Closed-form bounds for a C₂₀H₁₄ non-Kekulé diradical with four hexagons in the Hubbard model

The molecule is C₂₀H₁₄, with the SMILES [CH2]c1cccc2cc3c(ccc4cccc([CH2])c43)cc12. Its 20 carbons, numbered in that order, have one π orbital each, and the 23 bonds are 1–2–…–17, 19–20, 2–20, 6–20, 8–18, 9–19, 12–18 and 16–18. The Hamiltonian is H = −t Σ hᵢⱼ + U Σ nᵢ↑nᵢ↓, where hᵢⱼ = Σσ (c†ᵢσ cⱼσ + h.c.) hops along a bond. Here t = 1 and U = 6, so energies are in units of t.

We bracket E₀, the lowest energy of this finite lattice model with 20 π electrons, from the bond graph and its spectrum. Working figures are rounded, while bounds come from interval arithmetic.

Bounds are rounded outwards (lower ones down, upper ones up), and working figures to the nearest. Gaps and percentages come from the printed bounds.

The graph is bipartite, with the 11 atoms 1, 3, 5, 7, 9, 11, 13, 15, 17, 18 and 20 on one sublattice and nine on the other, so by Lieb's theorem the ground state has spin 1. Its adjacency matrix A has two zero eigenvalues, and the others are ±x, where y = x² solves y⁹ − 23y⁸ + 219y⁷ − 1130y⁶ + 3474y⁵ − 6577y⁴ + 7624y³ − 5167y² + 1826y − 248 = 0. So x = 2.5134, 2.2466, 1.8188, 1.5736, 1.4142, 1.2508, 1.0816, 0.8876 and 0.5738. Dropping the repulsion gives E₀ ≥ −2Σx ≥ −26.721.

Langer and Mattis's bound splits H − 30 by spin, into two copies of Tσ + 1.5Σsᵢ(nᵢσ − ½), where Tσ is one spin's hopping and sᵢ = 2nᵢ,−σ − 1 = ±1 is conserved. With s the diagonal matrix of those signs, each is at least −½tr√(A² + 2.25 − 1.5(As + sA)). Changing sign on one sublattice reverses only the last term, so by concavity it can be dropped:
E₀ ≥ 30 − tr√(A² + 2.25) ≈ 30 − 2(2.9270 + 2.7013 + 2.3575 + 2.1740 + 2.0615 + 1.9531 + 1.8493 + 1.7429 + 1.6060) − 2×1.5 = −11.7452, and the certified bound is E₀ ≥ −11.746.

Counting closed walks avoids the eigenvalues. From tr A² = 46, Jensen's inequality gives E₀ ≥ 30 − 20√(23/10 + 2.25) ≥ −12.662. The graph has 23 bonds, 34 two-bond paths, 49 three-bond paths, eight three-armed stars and four 6-cycles, so tr A⁴ = 2×23 + 4×34 = 182 and tr A⁶ = 2×23 + 12×34 + 6×49 + 12×8 + 12×4 = 892. The Gauss rule with these moments of y = x² has nodes at the roots of 127y² − 789y + 659, 0.9944 and 5.2182, with weights 13.8179 and 6.1821. It can only overestimate √(y + 2.25), whose fourth derivative is negative, so E₀ ≥ −11.784, which recovers 96% of the 0.916 that Jensen lost.

For upper bounds, let the two spins fill the negative levels of −A with opposite staggered potentials ±Δ. At Δ = 2.6, with ω = √(x² + Δ²), each eigenvalue ±x contributes −x²/ω to the hopping energy and Δ/ω to the total staggered moment.

x | eigenvalues | ω | x²/ω | Δ/ω
2.5134 | 2 | 3.6162 | 1.7469 | 0.7190
2.2466 | 2 | 3.4362 | 1.4688 | 0.7566
1.8188 | 2 | 3.1730 | 1.0426 | 0.8194
1.5736 | 2 | 3.0391 | 0.8148 | 0.8555
1.4142 | 2 | 2.9597 | 0.6757 | 0.8785
1.2508 | 2 | 2.8852 | 0.5423 | 0.9012
1.0816 | 2 | 2.8160 | 0.4154 | 0.9233
0.8876 | 2 | 2.7473 | 0.2868 | 0.9464
0.5738 | 2 | 2.6626 | 0.1237 | 0.9765
0.0000 | 2 | 2.6000 | 0.0000 | 1.0000

The hopping energy is −14.2340, and the moment per atom is m = 0.87764. Each atom's double occupancy is (1 − mᵢ²)/4, and uneven moments only lower the total, so this spin-density wave's repulsion is at most 30(1 − m²) ≈ 6.8924, and E₀ ≤ −7.341. A self-consistent unrestricted determinant reaches −7.370, with |n↑ − n↓| = 0.95 (1, 17), 0.89 (3, 4, 5, 7, 10, 11, 13, 14, 15, 19), 0.85 (18) and 0.84 (2, 6, 8, 9, 12, 16, 20) on the atoms in brackets.

A product of singlets puts the six-electron ground state on the hexagons {2, 3, 4, 5, 6, 20} and {12, 13, 14, 15, 16, 18} (at most −2.6485 each) and the two-electron one on 7–8, 9–19 and 10–11 (3 − √13 = −0.6056 each), and leaves one electron on each of atoms 1 and 17. The other eight bonds average to zero, so E₀ ≤ −7.113.

With the unrestricted determinant, −11.746 ≤ E₀ ≤ −7.370, a gap of 59% of that state's binding energy from separate atoms. Redoing the closed-form constructions at other U gives:

U | E₀ ≥ | ≤ spin-density wave | ≤ product of singlets | gap to the best of these
0.5 | −24.585 | −24.249 | −19.847 | 1.4%
1 | −22.671 | −21.797 | −17.886 | 4.0%
2 | −19.441 | −17.064 | −14.527 | 14%
4 | −14.802 | −10.495 | −9.822 | 41%
8 | −9.638 | −5.608 | −5.512 | 72%
16 | −5.440 | −2.856 | −2.859 | 90%